Pair binding on the complete graph on 6 sites in the repulsive Hubbard model, over a range of U

The six sites have one orbital each, and the 15 bonds are 1–2–3–4–5–6, 1–3, 1–4, 1–5, 1–6, 2–4, 2–5, 2–6, 3–5, 3–6 and 4–6. The Hamiltonian is H = −t Σ hᵢⱼ + U Σ nᵢ↑nᵢ↓, where hᵢⱼ = Σσ (c†ᵢσ cⱼσ + h.c.) hops along a bond. Here t = 1, so energies are in units of t.

E(N) is the lowest energy of this finite model with N electrons, and Δ = E(4) + E(2) − 2E(3) is negative when a pair binds. What is its sign throughout 8 ≤ U ≤ 24?

Lower bounds are rounded down, and intervals where Δ's sign is proved are rounded inwards. Percentages come from the printed intervals.

The one-electron levels are −5 and 1 (five times), so three free electrons leave an open shell, with one in the five orbitals at 1. Values on a grid prove nothing in between, but each E is a minimum of functions linear in U, and so is concave. It therefore lies above the chord through any two lower bounds, between their points, and below the straight line ⟨H(U)⟩ of any one trial state, whose slope is that state's number of doubly occupied sites. The lower bounds below come from verified Cholesky factorizations (the numbers of multiplets are 36 for N = 2, 90 for N = 3 and 225 for N = 4; 0.2 s in all), and the lines from the lowest state at each point, rounded upwards.

U | E(2) ≥ | line above E(2) | E(3) ≥ | line above E(3) | E(4) ≥ | line above E(4)
8 | −9.1652 | −9.6736 + 0.0636U | −7.4947 | −8.2942 + 0.1U | −5.8862 | −6.9616 + 0.1345U
9.8 | −9.0605 | −9.582 + 0.0533U | −7.3331 | −8.1221 + 0.0806U | −5.6698 | −6.722 + 0.1074U
12 | −8.9545 | −9.4772 + 0.0436U | −7.1759 | −7.9359 + 0.0634U | −5.4613 | −6.4647 + 0.0837U
16 | −8.8063 | −9.3099 + 0.0315U | −6.9663 | −7.6591 + 0.0434U | −5.1867 | −6.0867 + 0.0563U
20 | −8.6970 | −9.1711 + 0.0238U | −6.8189 | −7.4455 + 0.0314U | −4.9965 | −5.7992 + 0.0402U
24 | −8.6133 | −9.0562 + 0.0185U | −6.7100 | −7.2778 + 0.0237U | −4.8577 | −5.5768 + 0.03U

The lines above the mean of E(2) and E(4) from U = 20 and 24 meet at U ≈ 21.7613, at a height of −6.7888. The rival chord, under E(3), is at −6.7709 there and clears both ends too, so Δ < 0 on that whole interval. The points were chosen one at a time, each near the middle of a long stretch that was still open. Using every interval's chords and the lines from its two ends, they decide this much:

point added | proved | share of the range left open
8 and 24 | Δ < 0 on (8, 8.6) and (23.02, 24) | 90%
16 | Δ < 0 on (8, 8.92), (14.67, 18.49) and (20.86, 24) | 51%
12 | Δ < 0 on (8, 9.57), (10.06, 18.49) and (20.86, 24) | 18%
20 | Δ < 0 on (8, 9.57) and (10.06, 24) | 3.1%
9.8 | Δ < 0 on (8, 24) | 0%

Repulsion alone thus binds a pair here: at U = 9.8, two copies of the cluster gain at least 0.0629 (in units of t) by holding 2 and 4 electrons instead of 3 each.